The one-electron bond of charges 0.7 and 0.28, over all distances

In atomic units and in the continuum, h = −∇²/2 − 0.7/r₁ − 0.28/r₂ has the ground-state energy ε when its centres are fixed R apart. Bound E, the least value of ε + 0.196/R.

Final and intermediate bounds are rounded outwards (lower ones down, upper ones up), with their coefficients and those of P rounded in the safe direction. The gap comes from the printed bounds.

1. Local energies at a few distances. Put ξ = (r₁ + r₂)/R, η = (r₂ − r₁)/R, x = (1 − η)/2 and ψ = (ξ + c)^σ·e^(βη − pξ)P(x), with σ = 0.98R/(2p) − 1. Then hψ/ψ + 2p²/R² = (GP/P − f)/(2r₁r₂), where y = 1/(ξ + c),
f = σ[2pc + σ + 1 − 2(p(c² − 1) + cσ)y + (σ − 1)(c² − 1)y²] and GP = x(1 − x)(4(p² − β²)P + 4βP′ − P″) + (1 − 2x)((2β − 0.42R)P − P′).
By Barta's inequality, P > 0 and GP ≥ P·max f prove that h is at least −2p²/R². P comes from the power series, and a polynomial is nonnegative on [0, 1] if its coefficients' running sums are.
R = 1.3, p = 0.592: σ = 1.274/1.184 − 1 ≈ 0.076014, and c = 0.96 gives f ≤ 0.1682 − 0.0040y + 0.0056y² ≤ 0.1682 for 0 < y ≤ 1/1.96. With β = 0.3, P = 1 − 0.1142x + 0.1453x² + 0.0214x³ has GP − 0.1682P = 0.00025764x − 0.0001356152x² + 0.237345352x³ − 0.2084371584x⁴ − 0.0222957184x⁵ ≥ 0. So R²ε ≥ −0.700928.
R = 1.7, p = 0.757: σ = 1.666/1.514 − 1 ≈ 0.10040, and c = 0.95 gives f ≤ 0.2549 − 0.0043y + 0.0089y² ≤ 0.2551 for 0 < y ≤ 1/1.95. With β = 0.4, P = 1 − 0.17x + 0.22x² + 0.04x³ has GP − 0.2551P = 0.0009 + 0.016943x − 0.00503132x² + 0.56775244x³ − 0.49627528x⁴ − 0.06608784x⁵ ≥ 0. So R²ε ≥ −1.146098.
R = 2.4, p = 1.02: σ = 2.352/2.04 − 1 ≈ 0.15294, and c = 0.9 gives f ≤ 0.458 + 0.018y + 0.025y² ≤ 0.475 for 0 < y ≤ 1/1.9. With β = 0.4, P = 1 − 0.683x + 0.486x² − 0.109x³ + 0.063x⁴ has GP − 0.475P = 0.001289x + 0.0020812x² − 0.0010266x³ + 0.002675x⁴ + 0.2287232x⁵ − 0.2218608x⁶ ≥ 0. So R²ε ≥ −2.0808.
R = 3.4, p = 1.39: σ = 3.332/2.78 − 1 ≈ 0.19856, and c = 0.9 gives f ≤ 0.735 + 0.034y + 0.031y² ≤ 0.762 for 0 < y ≤ 1/1.9. With β = 0.6, P = 1 − 0.99x + 0.84x² − 0.27x³ + 0.18x⁴ has GP − 0.762P = 0.0085x + 0.081044x² + 0.062112x³ − 0.009444x⁴ + 1.18386x⁵ − 1.131912x⁶ ≥ 0. So R²ε ≥ −3.8642.
R = 4.8, p = 1.89: σ = 4.704/3.78 − 1 ≈ 0.24444, and c = 0.9 gives f ≤ 1.136 + 0.069y + 0.036y² ≤ 1.183 for 0 < y ≤ 1/1.9. With β = 1.2, P = 1 − 0.8x + 0.74x² + 0.34x⁴ has GP − 1.183P = 0.001 − 0.0004x + 0.05602x² + 0.021416x³ + 6.745324x⁴ − 3.889464x⁵ − 2.899656x⁶ ≥ 0. So R²ε ≥ −7.1442.
R = 6.9, p = 2.62: σ = 6.762/5.24 − 1 ≈ 0.29046, and c = 0.9 gives f ≤ 1.745 + 0.138y + 0.040y² ≤ 1.829 for 0 < y ≤ 1/1.9. With β = 1.9, P = 1 − 0.927x + 0.793x² − 0.033x³ + 0.487x⁴ + 0.566x⁵ has GP − 1.829P = 0.001729x + 0.0060818x² − 0.003709x³ + 0.0027454x⁴ + 29.049122x⁵ − 21.5006736x⁶ − 7.3679616x⁷ ≥ 0. So R²ε ≥ −13.7288.

2. Between them. R²ε is concave, since in units of R the operator R²h is linear in R. So it lies above its chords, and for U = ε + 0.196/R:
R ≤ 1.0: the united atom gives R²ε ≥ −0.4802R², and U ≥ −0.2842.
1.0 to 1.3: R²ε ≥ 0.2556 − 0.7358R, so U ≥ 0.2556/R² − 0.5398/R ≥ −0.2842, with the minimum at R = 1.0.
1.3 to 1.7: R²ε ≥ 0.7459 − 1.1130R, so U ≥ 0.7459/R² − 0.917/R ≥ −0.2819, with the minimum at R ≈ 1.63.
1.7 to 2.4: R²ε ≥ 1.1239 − 1.3353R, so U ≥ 1.1239/R² − 1.1393/R ≥ −0.2888, with the minimum at R ≈ 1.97.
2.4 to 3.4: R²ε ≥ 2.1993 − 1.7834R, so U ≥ 2.1993/R² − 1.5874/R ≥ −0.2865, with the minimum at R ≈ 2.77.
3.4 to 4.8: R²ε ≥ 4.1016 − 2.3429R, so U ≥ 4.1016/R² − 2.1469/R ≥ −0.2810, with the minimum at R ≈ 3.82.
4.8 to 6.9: R²ε ≥ 7.9066 − 3.1356R, so U ≥ 7.9066/R² − 2.9396/R ≥ −0.2733, with the minimum at R ≈ 5.38.
R ≥ 6.9: ε rises with R (Lieb and Simon), so U ≥ −13.7288/6.9² ≥ −0.2884.
The least of these gives E ≥ −0.2888.

3. A trial state at R = 2.2. Take e^(−0.9ξ)Y with Y = 1 + 0.55η + 0.25η². The volume element is (ξ² − η²)dξ dη. So for charges Z₁ and Z₂ and a decay rate w in ξ, ⟨h⟩ = 2⟨w²(ξ² − 1) + (1 − η²)Y′²/Y² − R(Z₁ + Z₂)ξ − R(Z₁ − Z₂)η⟩/(R²⟨ξ² − η²⟩), with separate averages over ξ and η. The weight e^(−1.8ξ) on ξ > 1 gives ⟨ξ⟩ = 14/9 and ⟨ξ²⟩ = 221/81. Also
Y² = 1 + 1.1η + 0.8025η² + 0.275η³ + 0.0625η⁴ and (1 − η²)Y′² = 0.3025 + 0.55η − 0.0525η² − 0.55η³ − 0.25η⁴.
The weight Y² has mean 1.28 on |η| < 1, and gives ⟨η⟩ = 253/768, ⟨η²⟩ = 5279/13440 and ⟨(1 − η²)Y′²/Y²⟩ = 47/256. So
⟨h⟩ ≈ 2(0.9²·1.7284 + 0.18359 − 2.156·1.5556 − 0.924·0.32943)/(2.2²(2.7284 − 0.39278)), and ⟨h⟩ ≤ −0.3670. Hence E ≤ −0.3670 + 0.196/2.2 ≤ −0.2779.

Result: −0.2888 ≤ E ≤ −0.2779. The gap is 33.1% of the trial state's bond energy, 0.0329. Numerical separation gives −0.2781 (uncertified), 0.0107 above the lower bound and 0.0002 below the upper. Against the separated limit −0.245, the bond is worth between 0.0329 and 0.0438. The weakest stretch starts at R = 1.7.